Three spinless fermions in a triple well, in one dimension

Three spinless fermions (ħ = m = 1) move in the continuum on the whole line, in the potential v(x) = −6 exp(−(x + 2.75)²/0.5625) − 5.5 exp(−(x − 0.25)²/0.5625) − 5.5 exp(−(x − 2.75)²/0.5625). They have the softened dipolar repulsion w(r) = 1/(r² + 1)^(3/2). E is the lowest level, and E′ the second level.

Bounds, including those on v, orbital energies and Onsager's cost, are rounded outwards (lower ones down, upper ones up). Tabulated gaps come from the printed numbers.

Cutting the line at ±9 with Neumann conditions can only lower E, and v ≥ −0.001 outside. With one, two or three particles out there, their repulsion dropped and the rest bounded as below, the energy is at least −7.676 − 0.001 = −7.677, −4.027 − 2 × 0.001 = −4.029 or −3 × 0.001 = −0.003. So a lower bound for |x| < 9 holds on the whole line, up to −7.677.

Inside the cuts, orbitals 1 to 5 have energies of at least −4.0264, −3.6676, −3.5914, −1.0292, −0.8606. Dropping w gives E ≥ −4.0264 − 3.6676 − 3.5914 = −11.2854.

Onsager: w is positive definite, so the three particles with countercharges 0.8, 0.9 and 0.8 at −2.75, 0.25 and 2.75 have energy ≥ 0, self-terms included. In place of their repulsion, v gains 0.8w(|x + 2.75|) + 0.9w(|x − 0.25|) + 0.8w(|x − 2.75|), at a cost of ½(3 + 0.8² + 0.9² + 0.8²)w(0) + 0.72w(2.5) + 0.72w(3) + 0.64w(5.5) ≤ 2.609. The new levels inside the cuts give E ≥ −3.317 − 2.921 − 2.788 − 2.609 = −11.635, worse than dropping w.

A preliminary trial state gives E ≤ −11.17. Bazley's inequality w ≥ P[P(w + c)⁻¹P]⁻¹P − c holds for any projection P and shift c > 0. If P keeps the orbital products with energy under the cutoff −11.17 + 3c, all others stay at or above −11.17, and a finite matrix gives the bound. Projected singly, the pairs in the orbitals (1,2,3), even or odd under exchange, would trade means for harmonic means:
pair | number | ⟨w⟩ | 1/⟨1/(w + 0.7)⟩ − 0.7
(1,2) odd | 1 | 0.022 − 0.0004 ≈ 0.022 | 0.021
(1,3) odd | 1 | 0.023 − 0.0004 ≈ 0.023 | 0.022
(2,3) odd | 1 | 0.406 − 0.339 ≈ 0.067 | 0.064
First order is about −11.2854 + 0.022 + 0.023 + 0.067 ≈ −11.173. The cutoff −9.07 keeps one state and gives −11.178. The best trial state's main configurations in the first eight orbitals have these uncertified weights.
orbitals | energy | in that matrix's lowest state | in the best trial state
(1,2,3) | −4.0264 − 3.6676 − 3.5914 = −11.2854 | 1.0000 | 0.9997
all others | – | under 0.0005 | 0.0003

Rayleigh–Ritz with walls at ±9 gives upper bounds, and gaps are relative to w's effect, 0.111.
c | cutoff | Neumann states | lower | upper | gap | time
0.7 | −9.07 | 1 | −11.1778 | −11.1733 | 4.1% | 40 ms
1 | −8.17 | 6 | −11.1754 | −11.1739 | 1.4% | 40 ms
2 | −5.17 | 44 | −11.17445 | −11.17427 | 0.16% | 70 ms
3 | −2.17 | 202 | −11.174344 | −11.174315 | 0.026% | 0.10 s
5 | 3.83 | 979 | −11.1743255 | −11.1743225 | 0.0027% | 0.84 s
At the fixed cutoff −2.17, c = 0.15 gives −11.174556, c = 1.5 gives −11.174366, c = 3 gives −11.174344 and c = 3.3 gives only the omitted states' −2.17 − 3 × 3.3 = −12.07. Altogether −11.1743255 ≤ E ≤ −11.1743225. Even without w, the enclosures of the orbital energies would leave a gap of 1.6×10⁻⁶.

The same method encloses the other states.
state | bound without w (inside the cuts) | main orbitals and weight | lower | upper | minus E
second level | −8.7232 | (1,2,4), 79% | −8.43677 | −8.43663 | [2.7375525, 2.7376955]
third level | −8.6470 | (1,3,4), 70% | −8.33842 | −8.33828 | [2.8359025, 2.8360455]

Other repulsions give:
w | E | E′ − E
0.1/(r² + 1)^(3/2) | [−11.27407, −11.27406] | [2.58631, 2.58635]
0.25/(r² + 1)^(3/2) | [−11.25735, −11.25733] | [2.61896, 2.61910]
0.5/(r² + 1)^(3/2) | [−11.22957, −11.22955] | [2.66540, 2.66577]
1.5/(r² + 1)^(3/2) | [−11.11955, −11.11949] | [2.78899, 2.79015]